Magnetization steps of spins 1/2 on a ring of 15 with second-neighbour bonds

All 15 sites have spin s = 1/2. H = Σ J Sᵢ·Sⱼ over 30 bonds:
J = 1 on the path 1–2–…–15, 1–3, 1–14, 1–15, 2–4, 2–15, 3–5, 4–6, 5–7, 6–8, 7–9, 8–10, 9–11, 10–12, 11–13, 12–14, 13–15
Bound the lowest energy E(S) of each total spin. With M the total Sᶻ, which M are provably the ground state's in H − hM?

Bounds on E(S) are rounded outwards (lower ones down, upper ones up), and the largest ε is rounded up. Gaps, steps and percentages come from the printed numbers.

The polarized state has E(15/2) = 30×0.25 = 7.5. A magnon Σ uᵢS⁻ᵢ lowers this by ε if εuᵢ = Σⱼ J sⱼ(uᵢ − uⱼ). Here Σⱼ J sⱼ is 2 on every site, which leads to ε(ε − 5/2)⁴(ε − 3)²(ε⁴ − 7ε³ + (33/2)ε² − (119/8)ε + 61/16)² = 0. The largest ε is the top root of ε⁴ − 7ε³ + (33/2)ε² − (119/8)ε + 61/16, just under 3.0827 (2-fold). Magnons are bosons whose hard cores and SᶻSᶻ repulsion (J > 0) only raise the energy, so E(15/2 − k) ≥ 7.5 − 3.0827k, and ε is the saturation field.

For S = 5/2, split H − M into solvable pieces and their symmetry images, whose minima add up to a lower bound. S(A) sums the spins on the sites A, and a ⊗ b → c gives the sizes of two spins and of their sum. M′ is a piece's own M:
  0.5 S₁·S₃ − 0.5M′ is least at 1/2 ⊗ 1/2 → 0: 0.5×(−0.75) − 0.5×0 = −0.375 [15 images]
  0.25 S(1,2,3)² is least at spin 1/2: 0.25×0.75 = 0.1875 [15 images]
Bonds in several pieces get their full J: 2×0.5 = 1 on 1–2, 1–3 (and bonds equivalent by symmetry). The pieces' fields total 2×0.5 = 1 on every site. Subtract the squares' s(s+1) terms, 8.4375. The sum is −15×0.375 + 15×0.1875 − 8.4375 = −11.25, so at M = S, E(S) ≥ −11.25 + S.

A moment bound minimizes ⟨H⟩ requiring only ⟨O†O⟩ ≥ 0 for spin polynomials O of a given degree (at degree 3, scalars and vectors on connected sites), and that S² acts as S(S+1) in the moments used. From degree 2 it also uses two facts about a sector's lowest state: ⟨[H, Sᵢ·Sⱼ×Sₖ]⟩ = 0, and ⟨[O, [H, O]]⟩ ≥ 0 for O = Σ c Sᵢ·Sⱼ. At S = 5/2 the sizes are 7 (<0.1 s), 175 (0.3 s) and 711 (1 s) moments. Certified bounds on E(S), with the pieces retuned for each S:
S | multiplets | magnons ≥ | pieces ≥ | degree 1 ≥ | degree 2 ≥ | degree 3 ≥ | trial ≤
13/2 | 14 | 4.417 | 4.250 | −2.162 | 4.238 | 4.413 | 4.418
11/2 | 90 | 1.334 | 1.000 | −4.834 | 1.133 | 1.372 | 1.450
9/2 | 350 | −1.749 | −2.250 | −7.094 | −1.589 | −1.345 | −1.125
7/2 | 910 | −4.831 | −5.500 | −8.944 | −3.865 | −3.635 | −3.353
5/2 | 1638 | −7.914 | −8.750 | −10.382 | −5.635 | −5.470 | −5.232
3/2 | 2002 | −10.997 | −9.375 | −11.410 | −6.829 | −6.668 | −6.403
1/2 | 1430 | −14.079 | −9.375 | −12.026 | −7.452 | −7.299 | −7.164

Relative to the spectrum's width, about 7.5 + 7.164 = 14.664, the worst gaps to the trial energies are 47% for magnons (at S = 1/2), 24% for pieces (at S = 5/2), 45% for degree 1 (at S = 13/2), 3.5% for degree 2 (at S = 7/2) and 1.9% for degree 3 (at S = 7/2).

M = S is lowest wherever its trial energy − hS is below the lower bound − hS′ of every other spin S′. That proves these steps below saturation:
  M = 1/2 between h = 0 and −6.668 + 7.164 = 0.496
  M = 3/2 between h = −6.403 + 7.299 = 0.896 and −5.47 + 6.403 = 0.933
  M = 5/2 between h = −5.232 + 6.668 = 1.436 and −3.635 + 5.232 = 1.597
  M = 11/2 between h = 1.45 + 1.345 = 2.795 and 4.417 − 1.45 = 2.967
  M = 13/2 between h = 4.418 − 1.372 = 3.046 and 7.5 − 4.418 = 3.082
The widest of these, at 1/15 of the full M, spans 16% of the saturation field. The table leaves M = 7/2 and 9/2 undecided.